A moment bootstrap for the Hubbard model on the square lattice of staggered dimers at n = 1

Spin-½ electrons move on an infinite two-dimensional lattice with sites A and B in each cell. Each cell's bonds, with the far end's cell offset in brackets, are of three types:
  α (dimers): A–B, with t = 1
  β (between dimers): B–A(1,0), B–A(0,1), with t = 0.7
  γ (between dimers): B–A(1,1), with t = 0.7
Each site has four bonds.

  H = −Σ_bonds t T_ij + Σ_sites (U/2) q_i²,

with T_ij = Σ_σ (c†_iσ c_jσ + h.c.) and q_i = n_i − 1. Here U = 5. There is n = 1 electron per site, and e is the ground-state energy per site. Which families of operators raise the lower bound on e most?

Bounds on e are rounded outwards (lower ones down, upper ones up). Gaps and percentages come from the rounded bounds.

For any operators O_a, the matrix ⟨O_a† O_b⟩ is positive semidefinite. The expectation values (moments) of a ground state averaged over the symmetries of H, particle–hole included, obey this. So the least energy of all symmetric moments that do, and that have the given density, is a lower bound, which a sum of squares certifies. Sites are named by position, so B10 is site B of cell (1,0). The equation of motion
  [c↑(A11), H] = −0.7 [c↑(B00) + c↑(B01) + c↑(B10)] + 5(n↓(A11) − ½) c↑(A11) − c↑(B11)
suggests which O to try.

Positive density matrices on single bonds, kept throughout, give e ≥ −2.0926. At that optimum the amplitudes g = ⟨c†_i↑ c_j↑⟩ around a site have Σg² = 4 × 0.4637² ≈ 0.860, above Pauli's limit ⟨n↑⟩(1 − ⟨n↑⟩) = 0.500 × 0.500 ≈ 0.250. Operators are taken from windows: those of radius 0 to 3, counted in bonds, around the site A00 hold 1, 5, 13 and 25 sites. Taking as O every c_i and c†_i in the largest window gives −1.2035. That optimum has Σg² = 4 × 0.2134² ≈ 0.182. The site is empty, spin up, spin down or doubly occupied with probabilities 0.024, 0.476, 0.476 and 0.024, for which Cauchy–Schwarz allows 0.476(√0.024 + √0.024)² ≈ 0.046, so no state has these moments. Adding b_iσ = (2n_i,−σ − 1)c_iσ gives −0.6655. With windows of radius 0, 1, 2 and 3 this bound is −2.0926, −0.7582, −0.6812 and −0.6655.

Upper bounds come from trial states. Uncorrelated sites, filled at random so as to minimize just the on-site terms, have energy 0. A Hartree–Fock state (local spins up to 0.42, hardly any net spin) gives e ≤ −0.4470. Separate strips holding 7/8 of the bonds, in matrix-product states of bond dimension 120, give e ≤ −0.4766. A gap is the distance from a lower bound to −0.4766, relative to the energy 0.4766 gained over the uncorrelated sites.

Each round now tries every remaining family and keeps the best. One-site operators fill the window of radius 2, and the others that of radius 1, which has 4 bonds. Here a pair i, j is a bond; a triple i, j, k is any three connected sites; l is two bonds from i; S is the spin. Adjoints and all spin components are included. The 4-site ρ is the density matrix of the sites B00 A01 B01 A11. A ground state also has ⟨[H, O]⟩ = 0, which is tried for number-conserving O of low degree whose equation needs no new moments. Each entry is the rise of the rounded lower bound, in percent of the distance 0.1889 from −0.6655 to the upper bound, and 0 stands for anything under 0.05.
family | new moments at first | round 1 | round 2 | round 3 | round 4 | round 5 | round 6
{n_i, n_i², S_i, c†_i c_j} | 75 | 0 | 0 | 0 | 0.2 | 0.2 | 0.1
{c_i c_i, c_i c_j} | 23 | 0 | 0 | 0 | 0 | 0 | 0.1
q_i c_j | 73 | 5.6 | 0.7 | 0.2 | 0.2 | 0.2 | 0.6
S_i c_j | 73 | 26.2 | kept | kept | kept | kept | kept
c†_i c_j c_j | 70 | 0.5 | 0.3 | 0.1 | 0.2 | 0.2 | 0.5
S_i S_j | 7 | 0 | 0 | 0 | 0 | 0 | 0
{c†_i b_j, b†_i b_j} | 31 | 0 | 0 | 0 | 0 | 0 | 0
S_i b_j | 73 | 12.3 | 3.1 | 3.0 | kept | kept | kept
c†_i c_j c_k | 430 | 1.9 | 1.3 | 0.3 | 1.7 | 1.3 | kept
q_i q_j c_k | 302 | 0 | 0 | 0 | 0 | 0 | 0.3
S_i c_l | 101 | 4.0 | 4.8 | kept | kept | kept | kept
4-site ρ | 260 | 0 | 1.1 | 0.1 | 2.1 | kept | kept
⟨[H, O]⟩ = 0 | 0 | 0 | 0.2 | 0.3 | 0.2 | 0.1 | 1.3
Once S_i b_j is in, the gain from 4-site ρ grows from 0.1% to 2.1%. Once S_i b_j is in, the gain from c†_i c_j c_k grows from 0.3% to 1.7%. Most of what S_i b_j offered in round 1 is also supplied by S_i c_j. Most of what q_i c_j offered in round 1 is also supplied by S_i c_j.

In the ladder each row adds to those above it. The last columns are some uncertified means at one optimum. Sums and limits use their unrounded values.
added | moments | largest matrix | seconds for this solve alone | lower bound | gap | q_i² | T_ij on α | T_ij on β | T_ij on γ | S_i·S_j on β | Σg² | its Cauchy–Schwarz limit
bonds only | 19 | 4 | <0.1 | −2.0926 | 339% | 0.313 | 1.855 | 1.855 | 1.855 | −0.515 | 0.860 | 0.215
c_i | 37 | 25 | <0.1 | −1.2035 | 153% | 0.048 | 0.854 | 0.854 | 0.854 | −0.714 | 0.182 | 0.046
b_i | 82 | 50 | <0.1 | −0.6655 | 40% | 0.146 | 0.907 | 0.548 | 0.554 | −0.375 | 0.108 | 0.125
S_i c_j | 155 | 58 | <0.1 | −0.6161 | 29% | 0.164 | 0.939 | 0.525 | 0.541 | −0.211 | 0.108 | 0.137
S_i c_l | 265 | 70 | 0.1 | −0.6071 | 27% | 0.168 | 0.949 | 0.520 | 0.541 | −0.162 | 0.108 | 0.140
S_i b_j | 352 | 78 | 0.1 | −0.6015 | 26% | 0.171 | 0.942 | 0.527 | 0.542 | −0.166 | 0.109 | 0.142
4-site ρ | 585 | 78 | 0.5 | −0.5975 | 25% | 0.173 | 0.947 | 0.520 | 0.553 | −0.158 | 0.109 | 0.143
c†_i c_j c_k | 1054 | 114 | 1 | −0.5951 | 25% | 0.173 | 0.946 | 0.521 | 0.546 | −0.162 | 0.108 | 0.143
⟨[H, O]⟩ = 0 | 1054 | 114 | 1 | −0.5927 | 24% | 0.178 | 0.968 | 0.522 | 0.542 | −0.155 | 0.111 | 0.147
all the others at once | 1623 | 148 | 4 | −0.5876 | 23% | 0.182 | 0.963 | 0.527 | 0.546 | −0.158 | 0.111 | 0.149
A spin with four neighbours has Σ_j S_i·S_j ≥ −1.5. In the row 'b_i', a site holds a spin with probability 0.854, which allows −1.281, yet the sum is −1.625. The later rows respect this to 0.01.

From the bound −0.5927 after round 6, leaving out c_i costs 0.1947; b_i costs 0.1210; S_i c_j costs 0.0172; S_i c_l costs 0.0101; S_i b_j costs 0.0101; c†_i c_j c_k costs 0.0046; ⟨[H, O]⟩ = 0 costs 0.0024; 4-site ρ costs 0.0022.

The gap 0.1110 of the best bound splits among the terms of H by the difference of their uncertified means:
term | coefficient per site | mean in the bound | in the best trial state | part of the gap
q_i² | 2.5 | 0.1815 | 0.1448 | −0.092
T_ij on α bonds | −0.5 | 0.9625 | 1.1213 | −0.079
T_ij on β bonds | −0.7 | 0.5271 | 0.2699 | 0.180
T_ij on γ bonds | −0.35 | 0.5462 | 0.2548 | 0.102

Result: −0.5876 ≤ e ≤ −0.4766, a gap of 23%. The best mean-field energy found, −0.4470, is too high by 0.0296 to 0.1406.